Cutting a nine-site piece of the triangular lattice into fragments: lower bounds in the attractive Hubbard model

The sites, with one orbital each, lie on a triangular grid:

   1
 2   3   4   5
   6   7   8
     9

The 15 nearest-neighbour bonds are 1–2–3–4–5, 6–7–8, 1–3, 2–6, 3–6, 3–7, 4–7, 4–8, 5–8, 6–9 and 7–9. The Hamiltonian is H = −t Σ hᵢⱼ + U Σ nᵢ↑nᵢ↓, where hᵢⱼ = Σσ (c†ᵢσ cⱼσ + h.c.) hops along a bond. Here t = −1 and U = −4, so energies are in units of |t|.

We bound E₀, the lowest energy of this finite lattice model with eight electrons, using interacting pieces of at most six sites.

Bounds are rounded outwards (lower ones down, upper ones up). Gaps and percentages come from the printed numbers.

From above, the best determinant found gives −21.366 and a Lanczos vector of spin 0 over 15,876 determinants gives E₀ ≤ −22.510, with a hopping energy of −10.3. For a lower bound, put xᵢ = nᵢ − 1 and qᵢ = xᵢ²/2. Since Σxᵢ = −1, the on-site terms equal −4Σqᵢ + 2, and any multiple μ(Σxᵢ + 1) can be subtracted. If H is cut into pieces, E₀ is at least the sum of their lowest eigenvalues, each taken over all electron numbers N and spins S (Anderson's bound).

Start with the bonds. Each term is shared equally among those of the 15 pieces that contain it. Here μ = −1.8, which leaves a constant of 3.8. Like pieces share a row.

piece | how many | N, S | energy ≥
h₁₂ − 2q₁ − (4/3)q₂ + 0.9x₁ + 0.6x₂ | 2 | 0, 0 | −3.167
h₁₃ − 2q₁ − 0.8q₃ + 0.9x₁ + 0.36x₃ | 2 | 2, 0 | −2.947
h₂₃ − (4/3)q₂ − 0.8q₃ + 0.6x₂ + 0.36x₃ | 2 | 2, 0 | −2.627
h₂₆ − (4/3)q₂ − q₆ + 0.6x₂ + 0.45x₆ | 2 | 2, 0 | −2.677
h₃₄ − 0.8q₃ − q₄ + 0.36x₃ + 0.45x₄ | 4 | 2, 0 | −2.504
h₃₇ − 0.8(q₃ + q₇) + 0.36(x₃ + x₇) | 1 | 2, 0 | −2.440
h₄₅ − q₄ − 2q₅ + 0.45x₄ + 0.9x₅ | 2 | 2, 0 | −2.980

So E₀ ≥ 3.8 − 2×3.167 − 2×2.947 − 2×2.627 − 2×2.677 − 4×2.504 − 2.440 − 2×2.980 = −37.452. The pieces' ground states disagree: ⟨q₂⟩ is 0.319 in {2, 3} but 0.500 in {1, 2} (the trial state has 0.393). Moving a little of a term to the piece where it contributes the higher energy raises the sum.

The next table tunes the shares, then adds a free-electron piece that spans the whole graph (its minimum is −Σ|one-electron levels|), and then lets overlapping pieces trade terms Sᵢ·Sⱼ, xᵢxⱼ and longer hops that cancel in the sum. Each entry has its own tuned μ. A piece that lies inside a larger one is dropped.

pieces | how many | sites in each | equal | tuned | free piece | trades | gap/hopping energy | seconds
bonds | 15 | 2 | −37.26 | −36.64 | −27.13 | −27.13 | 45% | 2.5
stars (a site and its neighbours) | 4 | 5–6 | −24.67 | −23.26 | −23.26 | −23.15 | 6.2% | 11
connected triples | 27 | 3 | −30.86 | −25.86 | −25.26 | −25.23 | 26% | 9.3
triangles | 7 | 3 | −26.98 | −25.87 | −25.26 | −25.24 | 27% | 1.5
connected sets of four | 45 | 4 | −29.41 | −24.27 | −24.24 | −24.07 | 15% | 63
fused triangles (joined in pairs where they share a bond) | 6 | 4 | −25.95 | −24.30 | −24.26 | −24.15 | 16% | 1.6

For the stars, the three steps remove 65%, 0% and 5% of the equal shares' gap.

Here is a whole certificate on the stars, with the shares from the column “tuned” rounded. Here μ = −0.42, which leaves a constant of 2.42. A piece's slack is its mean in the trial state less its bound.

piece | copies | N, S | energy ≥ | slack
h₁₂ + h₁₃ + 0.97h₂₃ + 0.73h₂₆ + 0.43h₃₄ + 0.65h₃₆ + 0.3h₃₇ + 0.23h₆₇ − 4q₁ − 3.65q₂ − 3.83q₃ + 0.03q₄ − 1.28q₆ + 0.04q₇ + 0.42x₁ + 0.44(x₂ + x₃) − 0.07x₄ + 0.05(x₆ + x₇) | 1 | 5, 1/2 | −9.002 | 0.226
0.03h₂₃ + 0.27(h₂₆ + h₇₉) + 0.18h₃₆ + 0.07h₃₇ + 0.29h₆₇ + 0.52h₆₉ − 0.35q₂ + 0.06q₃ − 2.08q₆ − 0.15q₇ − 1.63q₉ − 0.02x₂ + 0.17(x₆ + x₉) + 0.1x₇ | 1 | 4, 0 | −2.958 | 0.121
0.42h₃₄ + 0.17h₃₇ + h₄₅ + h₅₈ + 0.61h₄₇ + 0.92h₄₈ + 0.63h₇₈ + 0.21q₃ − 3.54q₄ − 4q₅ − 0.71q₇ − 3.74q₈ − 0.02x₃ + 0.43x₄ + 0.42x₅ + 0.05x₇ + 0.44x₈ | 1 | 6, 0 | −8.328 | 0.171
0.15h₃₄ + 0.17h₃₆ + 0.46h₃₇ + 0.39h₄₇ + 0.08h₄₈ + 0.48(h₆₇ + h₆₉) + 0.37h₇₈ + 0.73h₇₉ − 0.44q₃ − 0.49q₄ − 0.64q₆ − 3.18q₇ − 0.26q₈ − 2.37q₉ + 0.06x₄ + 0.2x₆ + 0.22x₇ − 0.02x₈ + 0.25x₉ | 1 | 6, 0 | −5.394 | 0.234

So E₀ ≥ 2.42 − 9.002 − 2.958 − 8.328 − 5.394 = −23.262. The slacks add up to 0.752, which is this certificate's gap, and 31% of that lies in the piece on {3, 4, 6, 7, 8, 9}. The best entry in the table of all the cuts gives −23.15 ≤ E₀ ≤ −22.510.